A Bose mixture of 6 + 8 particles with masses 1 and 3

In the 3D continuum (ħ = 1), 6 bosons A of mass 1 and 8 bosons B of mass 3 attract through −g/r, with g = 4 for AA, 1 for BB and 2 for AB. Bound the lowest energy E at zero total momentum.

Final and intermediate bounds are rounded outwards (lower ones down, upper ones up). Gaps come from the printed bounds.

1. Sharing the kinetic energy. Give like pairs k = (pᵢ − pⱼ)/2, and unlike ones, with i in A, k = xpᵢ − ypⱼ, where x + y = 1. Each k is conjugate to its pair's separation, so if the kinetic energy is Σ ak², H is a sum of hydrogen atoms, each at least −g²/(4a). Let S and S′ be each species' sum of p², and ±Q its total momentum. Then Σ k² is (6S − Q²)/4 over AA, (8S′ − Q²)/4 over BB, and 8x²S + 6y²S′ + 2xyQ² over AB. Matching the kinetic energy fixes the three a. The best x below comes from a scan.
x = 1/2: (29/147)(6S − Q²)/4 + (1/147)(8S′ − Q²)/4 + (5/49)(2S + 3S′/2 + Q²/2) = S/2 + S′/6,
so E ≥ −(15·4²/(29/147) + 28·1²/(1/147) + 48·2²/(5/49))/4 ≥ −1804.
x = 3/4: (1/15)(6S − Q²)/4 + (1/15)(8S′ − Q²)/4 + (4/45)(9S/2 + 3S′/8 + 3Q²/8) = S/2 + S′/6,
so E ≥ −(15·4²/(1/15) + 28·1²/(1/15) + 48·2²/(4/45))/4 = −1545.
x = 0.6: (4/27)(6S − Q²)/4 + (1/27)(8S′ − Q²)/4 + (125/1296)(2.88S + 0.96S′ + 0.48Q²) = S/2 + S′/6,
so E ≥ −(15·4²/(4/27) + 28·1²/(1/27) + 48·2²/(125/1296))/4 ≥ −1092.

2. Local energy. For ψ > 0, E is at least the least Hψ/ψ (Barta). Take a product of e^(−cr) over pairs, with c = μg and μ the reduced mass. Every 1/r cancels, each pair leaves −c²/(2μ), and each angle leaves −w cos θ, with w the product of the corner's two c over its mass. Maximize each triangle's three angles together. With unit vectors eᵢ along the opposite sides, taken round the triangle, Σ wᵢ cos θᵢ = w₁w₂w₃(Σ 1/wᵢ² − |Σ eᵢ/wᵢ|²)/2. Drop the square, unless one 1/w outweighs the other two: then the maximum is on a line, the two larger w less the smallest. Here c = 2 for AA, 3/2 for BB and 3/2 for AB, and the pairs leave −15·4 − 28·(3/4) − 48·(3/2) = −153.
20 triangles AAA: w = 4, 4, 4 give at most 3·4/2 = 6
120 triangles AAB: w = 3, 3, 3/4 give at most 3 + 3 − 3/4 = 5.25
168 triangles ABB: w = 9/4, 3/4, 3/4 give at most ((9/4)·(3/4)/(3/4) + (9/4)·(3/4)/(3/4) + (3/4)·(3/4)/(9/4))/2 = 2.375
56 triangles BBB: w = 3/4, 3/4, 3/4 give at most 3·(3/4)/2 = 1.125
So E ≥ −153 − 20·6 − 120·5.25 − 168·2.375 − 56·1.125 = −1365.

3. Product states. Any state bounds E from above, by −V²/(4T) after the best dilation, where V is its attraction and T its kinetic energy less the centre of mass's. N particles of mass m add N(1/m − 1/30)⟨p²⟩/2 to T. Clouds from e^(−ar) and e^(−br) have ⟨1/r₁₂⟩ = ab(a² + 3ab + b²)/(a + b)³, which is 5a/8 at a = b. For e^(−ar²/2) and e^(−br²/2) it's 2√(ab/(π(a + b))). T is 2.9 of an A's ⟨p²⟩ plus 1.2 of a B's.
With A in e^(−4r) and B in e^(−5r), T = 2.9·16 + 1.2·25 = 76.4 and V = 60·5·4/8 + 28·5·5/8 + 96·4·5·(4² + 3·4·5 + 5²)/9³ ≥ 503.50. So E ≤ −503.50²/(4·76.4) ≤ −829.
With A in e^(−r²) and B in e^(−3r²/2), T = 1.5·(2.9·2 + 1.2·3) = 14.1 and V = (2/√π)(60·√1 + 28·√(3/2) + 96·√1.2) ≥ 225.06. So E ≤ −225.06²/(4·14.1) ≤ −898.

Result: −1092 ≤ E ≤ −898. Relative to the trial state's total binding, 898, the gaps are 101% (shared kinetic energy at x = 1/2), 72.0% (shared kinetic energy at x = 3/4), 21.6% (shared kinetic energy at x = 0.6) and 52.0% (local energy). Alone, each species' energy is at least −N²(N − 1)mg²/16 (Hall–Post), or −180 − 84 in all, so mixing gains at least 634.

Second case. 6 bosons A of mass 1 and 8 bosons B of mass 3 attract through −g/r, with g = 1 for AA, 3 for BB and 1 for AB.

1. Sharing the kinetic energy.
x = 1/2: (29/147)(6S − Q²)/4 + (1/147)(8S′ − Q²)/4 + (5/49)(2S + 3S′/2 + Q²/2) = S/2 + S′/6,
so E ≥ −(15·1²/(29/147) + 28·3²/(1/147) + 48·1²/(5/49))/4 ≥ −9398.
x = 3/4: (1/15)(6S − Q²)/4 + (1/15)(8S′ − Q²)/4 + (4/45)(9S/2 + 3S′/8 + 3Q²/8) = S/2 + S′/6,
so E ≥ −(15·1²/(1/15) + 28·3²/(1/15) + 48·1²/(4/45))/4 = −4545/4 ≥ −1137.
x = 0.8: (41/1083)(6S − Q²)/4 + (79/1083)(8S′ − Q²)/4 + (125/1444)(5.12S + 0.24S′ + 0.32Q²) = S/2 + S′/6,
so E ≥ −(15·1²/(41/1083) + 28·3²/(79/1083) + 48·1²/(125/1444))/4 ≥ −1102.

2. Local energy. Here c = 1/2 for AA, 9/2 for BB and 3/4 for AB, and the pairs leave −15·(1/4) − 28·(27/4) − 48·(3/8) = −843/4.
20 triangles AAA: w = 1/4, 1/4, 1/4 give at most 3·(1/4)/2 = 0.375
120 triangles AAB: w = 3/8, 3/8, 3/16 give at most 3/8 + 3/8 − 3/16 = 0.5625
168 triangles ABB: w = 9/16, 9/8, 9/8 give at most 9/8 + 9/8 − 9/16 ≤ 1.688
56 triangles BBB: w = 27/4, 27/4, 27/4 give at most 3·(27/4)/2 ≤ 10.13
So E ≥ −843/4 − 20·0.375 − 120·0.5625 − 168·1.688 − 56·10.13 ≥ −1137.

3. Product states. T is 2.9 of an A's ⟨p²⟩ plus 1.2 of a B's.
With A in e^(−r) and B in e^(−3r), T = 2.9 + 1.2·9 = 13.7 and V = 15·5·1/8 + 84·5·3/8 + 48·3·(1² + 3·3 + 3²)/4³ ≥ 209.62. So E ≤ −209.62²/(4·13.7) ≤ −801.
With A in e^(−r²/2) and B in e^(−4r²), T = 1.5·(2.9 + 1.2·8) = 75/4 and V = (2/√π)(15·√(1/2) + 84·√4 + 48·√(8/9)) ≥ 252.60. So E ≤ −252.60²/(4·(75/4)) ≤ −850.

Result: −1102 ≤ E ≤ −850. Relative to the trial state's total binding, 850, the gaps are 1006% (shared kinetic energy at x = 1/2), 33.8% (shared kinetic energy at x = 3/4), 29.6% (shared kinetic energy at x = 0.8) and 33.8% (local energy). Alone, each species' energy is at least −N²(N − 1)mg²/16 (Hall–Post), or −45/4 − 756 in all, so mixing gains at least 82.

Third case. 6 bosons A of mass 1 and 8 bosons B of mass 3 attract through −g/r, with g = 2 for AA, 3 for BB and 4 for AB.

1. Sharing the kinetic energy.
x = 1/2: (29/147)(6S − Q²)/4 + (1/147)(8S′ − Q²)/4 + (5/49)(2S + 3S′/2 + Q²/2) = S/2 + S′/6,
so E ≥ −(15·2²/(29/147) + 28·3²/(1/147) + 48·4²/(5/49))/4 ≥ −11219.
x = 3/4: (1/15)(6S − Q²)/4 + (1/15)(8S′ − Q²)/4 + (4/45)(9S/2 + 3S′/8 + 3Q²/8) = S/2 + S′/6,
so E ≥ −(15·2²/(1/15) + 28·3²/(1/15) + 48·4²/(4/45))/4 = −3330.
x = 0.73: (32549/417387)(6S − Q²)/4 + (26581/417387)(8S′ − Q²)/4 + (12500/139129)(4.2632S + 0.4374S′ + 0.3942Q²) = S/2 + S′/6,
so E ≥ −(15·2²/(32549/417387) + 28·3²/(26581/417387) + 48·4²/(12500/139129))/4 ≥ −3319.

2. Local energy. Here c = 1 for AA, 9/2 for BB and 3 for AB, and the pairs leave −15 − 28·(27/4) − 48·6 = −492.
20 triangles AAA: w = 1, 1, 1 give at most 3·1/2 = 1.5
120 triangles AAB: w = 3, 3, 3 give at most 3·3/2 = 4.5
168 triangles ABB: w = 9, 9/2, 9/2 give at most (9·(9/2)/(9/2) + 9·(9/2)/(9/2) + (9/2)·(9/2)/9)/2 ≤ 10.13
56 triangles BBB: w = 27/4, 27/4, 27/4 give at most 3·(27/4)/2 ≤ 10.13
So E ≥ −492 − 20·1.5 − 120·4.5 − 168·10.13 − 56·10.13 ≥ −3332.

3. Product states. T is 2.9 of an A's ⟨p²⟩ plus 1.2 of a B's.
With A in e^(−3r) and B in e^(−5r), T = 2.9·9 + 1.2·25 = 56.1 and V = 30·5·3/8 + 84·5·5/8 + 192·3·5·(3² + 3·3·5 + 5²)/8³ ≥ 763.12. So E ≤ −763.12²/(4·56.1) ≤ −2595.
With A in e^(−r²) and B in e^(−5r²/2), T = 1.5·(2.9·2 + 1.2·5) = 17.7 and V = (2/√π)(30·√1 + 84·√(5/2) + 192·√(10/7)) ≥ 442.66. So E ≤ −442.66²/(4·17.7) ≤ −2767.

Result: −3319 ≤ E ≤ −2767. Relative to the trial state's total binding, 2767, the gaps are 305% (shared kinetic energy at x = 1/2), 20.3% (shared kinetic energy at x = 3/4), 19.9% (shared kinetic energy at x = 0.73) and 20.4% (local energy). Alone, each species' energy is at least −N²(N − 1)mg²/16 (Hall–Post), or −45 − 756 in all, so mixing gains at least 1966.